Free energy of a lattice gas with plaquette interactions

Each site of the infinite square lattice is empty (0) or occupied (1). Every 2×2 block has Boltzmann weight 2 with no particle, one particle, just a pair along x, three particles or four particles; 1 with just a pair along y or just a diagonal pair. Bound κ = lim Z^(1/N), where Z sums these weights on a rectangle of N sites with free boundaries. The free energy per site is −kT ln κ.

Bounds are rounded outwards (lower ones down, upper ones up), and the gaps between them come from the printed numbers.

Let λₙ and μₙ be the growth factors of Z per row on an open strip and on a cylinder, with rows of n sites along y. Building Z column by column instead uses a matrix S that is symmetric, because the weights are mirror symmetric. Rayleigh's principle for S, with half of a strip as trial vector, gives κ^(n−m) ≥ λₙ/λₘ for odd m < n, and tr Sⁿ gives κⁿ ≤ μₙ for even n (Calkin–Wilf).

Each growth factor is the top eigenvalue of a transfer matrix T. Rows equivalent under spatial symmetry or exchanging 0 with 1 form one class. Entry (i, j) sums the weights of all rows of class j that can follow one of class i.

Strip of 1, on 0 alone: λ₁ = 2.
Strip of 2, on 00, 01: T = [3 4; 4 3], so λ₂ = 7.
Cylinder of 2, joined both ways round, on 00, 01: T = [5 8; 8 5], so μ₂ = 13.
Strip of 3, on 000, 001, 010: T = [5 12 8; 6 13 6; 8 12 5], so λ₃ = 25.
Cylinder of 3, on 000, 001: T = [9 36; 12 33], so μ₃ = 45.
Strip of 4, on 0000, 0001, 0010, 0011, 0101, 0110: T = [9 20 24 8 16 12; 10 21 24 12 12 10; 12 24 21 10 10 12; 8 24 20 9 12 16; 16 24 20 12 9 8; 12 20 24 16 8 9], so λ₄ = 89.
Cylinder of 4, on 0000, 0001, 0011, 0101: T = [17 80 32 32; 20 81 40 20; 16 80 49 16; 32 80 32 17], so μ₄ = 161.
Strip of 5, on 00000, 00001, 00010, 00011, 00100, 00101, 00110, 01001, 01010, 01110: T = [17 36 40 24 20 48 32 48 32 20; 18 37 36 36 24 52 36 36 24 18; 20 36 49 42 16 36 40 42 20 16; 12 36 42 37 12 36 42 52 24 24; 20 48 32 24 17 36 40 48 20 32; 24 52 36 36 18 37 36 36 18 24; 16 36 40 42 20 36 49 42 16 20; 24 36 42 52 24 36 42 37 12 12; 32 48 40 48 20 36 32 24 17 20; 20 36 32 48 32 48 40 24 20 17], so λ₅ = 317.
Cylinder of 6, on 000000, 000001, 000011, 000101, 000111, 001001, 001011, 010101: T = [65 408 240 480 96 240 384 128; 68 385 328 424 160 196 400 80; 40 328 385 400 200 200 424 64; 80 424 400 385 196 160 328 68; 32 320 400 392 225 192 400 80; 80 392 400 320 192 225 400 32; 64 400 424 328 200 200 385 40; 128 480 384 408 240 96 240 65], so μ₆ = 2041.

Each eigenvalue lies between a Rayleigh quotient and the largest ratio (Tv)ᵢ/vᵢ of a positive vector (Collatz–Wielandt), and what follows uses those enclosures unrounded, or the exact values. The table takes the best m, and gives the least gap so far in ln κ over the estimated entropy, Δ ≈ 0.651 per site.
n | m | κ ≥ | κ ≤ | gap/Δ | time
2 | 1 | 3.5000 | 3.6056 | 4.6% | <0.01 s
3 | 1 | 3.5355 | – | 3.0% | <0.01 s
4 | 3 | 3.5600 | 3.5622 | 0.095% | <0.01 s
5 | 3 | 3.5608 | – | 0.060% | <0.01 s
6 | 5 | 3.561514 | 3.561562 | 0.0021% | <0.01 s
7 | 5 | 3.561536 | – | 0.0011% | <0.01 s
8 | 7 | 3.5615518 | 3.5615530 | 5.2×10⁻⁵% | <0.01 s
9 | 7 | 3.56155240 | – | 2.6×10⁻⁵% | <0.01 s
10 | 9 | 3.5615527889 | 3.5615528162 | 1.2×10⁻⁶% | 0.01 s

Parity matters here: λ₃/λ₂ = 3.5714 exceeds κ and μ₃^(1/3) = 3.5569 is below κ. Strips and cylinders with rows along x give 3.5615528128 ≤ κ ≤ 3.5615530637 up to n = 10.

Altogether 3.5615528128 ≤ κ ≤ 3.5615528162, so 1.27019663313 ≤ ln κ ≤ 1.27019663409. With all weights raised to the powers 1 ∓ 0.0002, μ₁₀ gives κ ≤ 3.5611116153 and κ ≤ 3.5619940806. As ln κ is convex in that power, chords to κ ≥ 3.5615528128 bound its slope, the mean log weight per site: 0.619427 ≤ ⟨ln w⟩ ≤ 0.619450. So the entropy has 0.650746 ≤ ln κ − ⟨ln w⟩ ≤ 0.650770.